Order of two Bloch levels at Γ in a tetragonal lattice with space group P4₁2₁2

A particle in the infinite continuum has H = −∇² + V, with

V = 0.3 C₁ + 0.3 C₂
C₁ = cos x cos 2z + cos y cos 2z
C₂ = sin 2x cos z − sin 2x sin z + sin 2y cos z + sin 2y sin z

The coordinates are the phases bᵢ·r of the cell's reciprocal basis, so ∇² = ∂x² + ∂y² + 0.75∂z², with energies in units of ħ²b₁²/2m. Reciprocal vectors G = (h, j, l) have integer entries, and |G|² = h² + j² + 0.75l².

At Bloch vector k = (0, 0, 0), sector A is odd under (x, y, z) → (y + π, −x + π, z + 3π/2) and (−x + π, y + π, −z + π/2). Sector B is even under (−y + π, x + π, z + π/2), and odd under (−x + π, y + π, −z + π/2). Bound their lowest levels, E_A and E_B, and Δ = E_B − E_A.

Bounds are rounded outwards (lower ones down, upper ones up). Percentages, and bounds on Δ for this V, come from the printed numbers.

Term by term V ≥ −(0.3×2 + 0.3×4) = −1.8, and subdividing the cell proves V ≥ v = −1.06.

Sector A has symmetrized waves of kinetic energy 1, 1.75, 2, …, of which 16 are needed.

function | kinetic energy t | mean square
f₁ = cos x + cos y | 1 | 1
f₂ = sin x cos z − sin x sin z + sin y cos z + sin y sin z | 1.75 | 1
f₃ = sin(x + y) cos z + sin(x − y) sin z | 2.75 | 1/2
f₄ = cos 2z | 3 | 1/2
f₅ = cos x sin 2z − cos y sin 2z | 4 | 1/2
f₆ = sin 2x cos z + sin 2x sin z + sin 2y cos z − sin 2y sin z | 4.75 | 1
f₇ = cos x cos y cos 2z | 5 | 1/8
f₈ = sin(2x + y) sin z − sin(2x − y) cos z − sin(x + 2y) sin z + sin(x − 2y) cos z | 5.75 | 1
f₉ = sin(2x + y) cos z − sin(2x − y) sin z + sin(x + 2y) cos z − sin(x − 2y) sin z | 5.75 | 1
f₁₀ = cos 2x cos 2z + cos 2y cos 2z | 7 | 1/2
f₁₁ = sin 2x sin y cos 2z + sin x sin 2y cos 2z | 8 | 1/4
f₁₂ = sin(x + y) cos 3z − sin(x − y) sin 3z | 8.75 | 1/2
f₁₃ = cos 3x + cos 3y | 9 | 1
f₁₄ = sin 3x cos z − sin 3x sin z + sin 3y cos z + sin 3y sin z | 9.75 | 1
f₁₅ = sin 2x cos 3z − sin 2x sin 3z + sin 2y cos 3z + sin 2y sin 3z | 10.75 | 1
f₁₆ = cos 3x sin 2z − cos 3y sin 2z | 12 | 1/2

C₁f₁ = f₄ + 2 f₇ + (1/2) f₁₀
C₂f₁ = (1/2) f₂ − (1/2) f₈ + (1/2) f₉ + (1/2) f₁₄
Vf₁ = 0.15 f₂ + 0.3 f₄ + 0.6 f₇ − 0.15 f₈ + 0.15 f₉ + 0.15 f₁₀ + 0.15 f₁₄
C₁f₂ = (1/2) f₃ + (1/4) f₆ + (1/2) f₁₂ + (1/4) f₁₅
C₂f₂ = (1/2) f₁ − (1/2) f₅ + f₁₁ − (1/2) f₁₃ + (1/2) f₁₆
Vf₂ = 0.15 f₁ + 0.15 f₃ − 0.15 f₅ + 0.075 f₆ + 0.3 f₁₁ + 0.15 f₁₂ − 0.15 f₁₃ + 0.075 f₁₅ + 0.15 f₁₆

So f₁ has energy θ = 1, and squared couplings (after normalization) w₂ = 0.15² = 0.0225, w₄ = 0.3²/2 = 0.045, w₇ = 0.6²/8 = 0.045, w₈ = 0.15² = 0.0225, w₉ = 0.15² = 0.0225, w₁₀ = 0.15²/2 = 0.01125 and w₁₄ = 0.15² = 0.0225. Orthogonal to f₁ and f₂, H ≥ t + v ≥ 2 − 1.06 = 0.94. So E = 0.897 is a lower bound if the Schur complement of H − E on f₁ and f₂ is nonnegative. Each other function lowers that by at most the product of its couplings over t + v − E, which leaves [[a, b], [b, c]], with
a = 0.103 − 0.045/1.043 − 0.045/3.043 − 0.045/3.793 − 0.01125/5.043 − 0.0225/7.793 ≥ 0.028
c = 0.853 − 0.01125/0.793 − 0.01125/2.043 − 0.005625/2.793 − 0.0225/6.043 − 0.01125/6.793 − 0.0225/7.043 − 0.005625/8.793 − 0.01125/10.043 ≥ 0.8209
b = 0.15
As a > 0 and ac ≥ b², E_A ≥ 0.897. From above, f₁ + u f₂ has energy (1 + 0.3 u + 1.75 u²)/(1 + u²), and u = −0.19 gives E_A ≤ 0.972.

Sector B starts at t = 1, 1.75, 2.75, …, of which 14 are needed.

function | t | mean square
g₁ = cos x − cos y | 1 | 1
g₂ = sin x cos z − sin x sin z − sin y cos z − sin y sin z | 1.75 | 1
g₃ = sin(x + y) sin z + sin(x − y) cos z | 2.75 | 1/2
g₄ = cos x sin 2z + cos y sin 2z | 4 | 1/2
g₅ = sin 2x cos z + sin 2x sin z − sin 2y cos z + sin 2y sin z | 4.75 | 1
g₆ = sin(2x + y) sin z − sin(2x − y) cos z + sin(x + 2y) sin z − sin(x − 2y) cos z | 5.75 | 1
g₇ = sin(2x + y) cos z − sin(2x − y) sin z − sin(x + 2y) cos z + sin(x − 2y) sin z | 5.75 | 1
g₈ = cos 2x cos 2z − cos 2y cos 2z | 7 | 1/2
g₉ = sin 2x sin y cos 2z − sin x sin 2y cos 2z | 8 | 1/4
g₁₀ = sin(x + y) sin 3z − sin(x − y) cos 3z | 8.75 | 1/2
g₁₁ = cos 3x − cos 3y | 9 | 1
g₁₂ = sin 3x cos z − sin 3x sin z − sin 3y cos z − sin 3y sin z | 9.75 | 1
g₁₃ = sin 2x cos 3z − sin 2x sin 3z − sin 2y cos 3z − sin 2y sin 3z | 10.75 | 1
g₁₄ = cos 3x sin 2z + cos 3y sin 2z | 12 | 1/2

C₁g₁ = (1/2) g₈
C₂g₁ = (1/2) g₂ + (1/2) g₆ − (1/2) g₇ + (1/2) g₁₂
Vg₁ = 0.15 g₂ + 0.15 g₆ − 0.15 g₇ + 0.15 g₈ + 0.15 g₁₂
C₁g₂ = (1/2) g₃ + (1/4) g₅ − (1/2) g₁₀ + (1/4) g₁₃
C₂g₂ = (1/2) g₁ − (1/2) g₄ − g₉ − (1/2) g₁₁ + (1/2) g₁₄
Vg₂ = 0.15 g₁ + 0.15 g₃ − 0.15 g₄ + 0.075 g₅ − 0.3 g₉ − 0.15 g₁₀ − 0.15 g₁₁ + 0.075 g₁₃ + 0.15 g₁₄

Here θ = 1, and w₂ = 0.15² = 0.0225, w₆ = 0.15² = 0.0225, w₇ = 0.15² = 0.0225, w₈ = 0.15²/2 = 0.01125 and w₁₂ = 0.15² = 0.0225. Keeping g₁ and g₂, with E = 0.953 below 2.75 − 1.06:
a = 0.047 − 0.045/3.737 − 0.01125/4.987 − 0.0225/7.737 ≥ 0.0297
c = 0.797 − 0.01125/0.737 − 0.01125/1.987 − 0.005625/2.737 − 0.0225/5.987 − 0.01125/6.737 − 0.0225/6.987 − 0.005625/8.737 − 0.01125/9.987 ≥ 0.7635
b = 0.15
As a > 0 and ac ≥ b², E_B ≥ 0.953. From above, g₁ + u g₂ has energy (1 + 0.3 u + 1.75 u²)/(1 + u²), and u = −0.19 gives E_B ≤ 0.972.

So far −0.019 ≤ Δ ≤ 0.075, which leaves the order open. Now let P project on a sector's n functions of least kinetic energy, listed above or not. Ritz's upper bound ignores the rest. Schur's lower bound keeps the couplings to them, but lowers V to −1.06 among them. Aronszajn's lowers W = V + 1.06 ≥ 0 to WP(PWP)⁻¹PW, and also bounds the second level, which Temple's inequality needs.

sector | n | Ritz (upper) | Schur | Aronszajn | Temple | (upper − best lower)/splitting | time
A | 1 | 1.00 | 0.61 | 0.64 | no bound | 1102% | 5 ms
A | 3 | 0.972 | 0.897 | 0.902 | 0.695 | 214% | 4 ms
A | 7 | 0.950 | 0.917 | 0.919 | 0.794 | 95% | 4 ms
A | 16 | 0.9276 | 0.9241 | 0.9241 | 0.8952 | 11% | 5 ms
A | 36 | 0.924553 | 0.924527 | 0.924528 | 0.924095 | 0.077% | 8 ms
A | 81 | 0.92452967 | 0.92452949 | 0.92452949 | 0.92452428 | 0.00055% | 19 ms
B | 1 | 1.00 | 0.62 | 0.64 | −1.14 | 1102% | 4 ms
B | 3 | 0.971 | 0.953 | 0.954 | 0.868 | 52% | 5 ms
B | 7 | 0.971 | 0.953 | 0.954 | 0.870 | 52% | 5 ms
B | 16 | 0.9598 | 0.9568 | 0.9568 | 0.9312 | 9.2% | 5 ms
B | 38 | 0.9571897 | 0.9571835 | 0.9571835 | 0.9570623 | 0.019% | 8 ms
B | 84 | 0.95718407 | 0.95718393 | 0.95718393 | 0.95717983 | 0.00043% | 19 ms

Hence 0.03265426 ≤ Δ ≤ 0.03265458, and A is lower. Among all the levels at this k (uncertified), E_A is band 4 and E_B is band 7.

First-order perturbation theory gives Δ = 0, missing the splitting. Second order gives 1 − 0.0225/0.75 − 0.045/2 − 0.045/4 − 0.045/4.75 − 0.01125/6 − 0.0225/8.75 ≈ 0.92233 for A, which is provably too low, by about 6.7% of |Δ|. For B it gives 1 − 0.0225/0.75 − 0.045/4.75 − 0.01125/6 − 0.0225/8.75 ≈ 0.95608, which is provably too low, by about 3.4% of |Δ|.

By Hellmann–Feynman, ⟨C⟩ is a level's slope in that term's amplitude. Every term has mean 0 in f₁ and g₁. The means in the converged states are uncertified, and the last column is proved.

term | mean in state A | in state B | Δ without the term
C₁ | −0.23 | −0.01 | [−0.000001, 0.000001]
C₂ | −0.26 | −0.26 | [0.0333, 0.0334]